The monomer–dimer gas on the bilayer triangular lattice with two types of bond

The infinite bilayer triangular lattice has sites A and B in each cell (r₁,r₂). With a bare letter meaning cell 0, the bonds of type 1 are the translates of A–A(1,0), A–A(0,1), A–B, B–B(1,0) and B–B(0,1); those of type 2 are the translates of A–A(1,−1) and B–B(1,−1). Dimers cover bonds, no two sharing a site, with activity z on type 1 and 2z on type 2, where z = 1/4. Bound the pressure p = lim (ln Z)/N per site.

Bounds are rounded outwards (lower ones down, upper ones up). Gaps and percentages come from the printed numbers.

By Heilmann–Lieb the matching polynomial's roots are real, with squares x ≤ 4×8 = 32, as a path continues along bonds of total weight at most 8. So p is the mean of g(x) = ½ ln(1 + (1/4)x), whose derivatives alternate in sign. By Godsil, ⟨xᵏ⟩ counts closed walks of length 2k on the tree of self-avoiding paths, each outward step weighted by its activity over z.

From any site, the paths of 1, 2, … steps weigh 9, 68, 492, 3480, 24392, and the closed walks of 2, 4, … steps 9, 9² + 5×8 + 2×2×7 = 149, 9³ + 2×9×68 + 5×8² + 2×2×7² + 492 = 2961, then 64317 and 1472649.
With four rings of 3 bonds per cell, of total weight 8, the mean first departs from that on the tree of all non-reversing paths at k = 3: 2985 − 6×8/2 = 2961.

For k = 0, 1, …, the moments mₖ = ⟨xᵏ⟩ begin 1, 9, 149, 2961, 64317, 1472649, 34914545, 848509433. The means of (32 − x)xᵏ begin 23, 139, 1807, 30435, 585495, 12210223.

A Gauss, Radau or Lobatto rule replaces the spectrum by a few weighted nodes with the same moments up to order K, fixing none, one or both ends of x's range as nodes. The others are the roots of a polynomial that is orthogonal under the weight which vanishes at those ends. The rule integrates a Hermite interpolant of g, whose remainder has one sign, so rules with a node at 0 give lower bounds and the others upper bounds.
K = 1: Lobatto gives (23/32) g(0) + (9/32) g(32), so p ≥ 0.308.
   Gauss gives g(9), so p ≤ 0.590.
K = 2: Radau gives (68/149) g(0) + (81/149) g(149/9), so p ≥ 0.444.
   Radau gives (529/597) g(139/23) + (68/597) g(32) ≈ 0.40788 + 0.12514, so p ≤ 0.534.
K = 3: Lobatto gives (5/13) g(0) + (139/247) g(13) + (1/19) g(32) ≈ 0 + 0.4071 + 0.0578, so p ≥ 0.464.
   Gauss, from the roots of 17x² − 405x + 1112, gives 0.6665 g(3.167) + 0.3335 g(20.66) ≈ 0.1943 + 0.3033, so p ≤ 0.498.
K = 4: Radau, from the roots of 139x² − 4302x + 25491, gives 0.2936 g(0) + 0.4822 g(7.986) + 0.2242 g(22.96) ≈ 0 + 0.2646 + 0.2139, so p ≥ 0.478.
   Radau, from the roots of 695x² − 14026x + 30163, gives 0.5952 g(2.447) + 0.3793 g(17.73) + 0.02554 g(32) ≈ 0.1421 + 0.3210 + 0.0281, so p ≤ 0.492.
K = 5: Lobatto, from the roots of 8618x² − 235605x + 1175895, gives 0.2623 g(0) + 0.455214 g(6.56972) + 0.26986 g(20.769) + 0.01264 g(32) ≈ 0 + 0.22117 + 0.24602 + 0.01389, so p ≥ 0.4810.
   Gauss, from the roots of 3742x³ − 142455x² + 1320933x − 1742664, gives 0.48262 g(1.5761) + 0.35682 g(12.127) + 0.16056 g(24.366) ≈ 0.0802 + 0.2487 + 0.1573, so p ≤ 0.4862.
K = 6: Radau, from the roots of 871332x³ − 39322601x² + 497973996x − 1533929343, gives 0.2159 g(0) + 0.390810 g(4.55076) + 0.272673 g(15.3084) + 0.12059 g(25.270) ≈ 0 + 0.14845 + 0.21463 + 0.12000, so p ≥ 0.4830.
   Radau, from the roots of 8635564x³ − 297990755x² + 2427626272x − 2686702081, gives 0.4422 g(1.309) + 0.35175 g(10.445) + 0.19981 g(22.753) + 0.006270 g(32) ≈ 0.0626 + 0.2258 + 0.1899 + 0.0069, so p ≤ 0.4852.

Gaps are relative to the last row's midpoint, p ≈ 0.484, and K = 9 is skipped.
K | p ≥ | p ≤ | gap/p
6 | 0.4830 | 0.4852 | 0.45%
7 | 0.48348 | 0.48437 | 0.18%
8 | 0.48382 | 0.48421 | 0.081%
10 | 0.483957 | 0.484029 | 0.015%
These rules and 10 exact moments took 2 s. The Mayer series begins 9/8 − 149/64 + 987/128 − 64317/2048 ≈ −24.90, with growing terms. Over a range of z, K = 8 gives:
z | p ≥ | p ≤
1/16 | 0.197573 | 0.197575
1/8 | 0.319828 | 0.319857
1/4 | 0.48382 | 0.48421
1/2 | 0.6867 | 0.6893
1 | 0.921 | 0.932
5/2 | 1.263 | 1.302

The covered share of the sites is ρ = ⟨zx/(1 + zx)⟩. Its derivatives in x alternate too, and the rules without the top node are Padé approximants. These are the first few.
ρ ≤ 9z/(1 + 9z) ≤ 0.6924
ρ ≥ 81z/(9 + 149z) ≥ 0.4378
ρ ≤ (153z + 1112z²)/(17 + 405z + 1112z²) ≤ 0.5740
ρ ≥ (1251z + 18007z²)/(139 + 4302z + 25491z²) ≥ 0.5122
ρ ≤ (33678z + 724537z² + 1742664z³)/(3742 + 142455z + 1320933z² + 1742664z³) ≤ 0.5427
K = 10 gives 0.53273 ≤ ρ ≤ 0.53329. The Bethe approximation, which ignores rings, gives p ≈ 0.48483, and that lies 0.17% of p above the upper bound.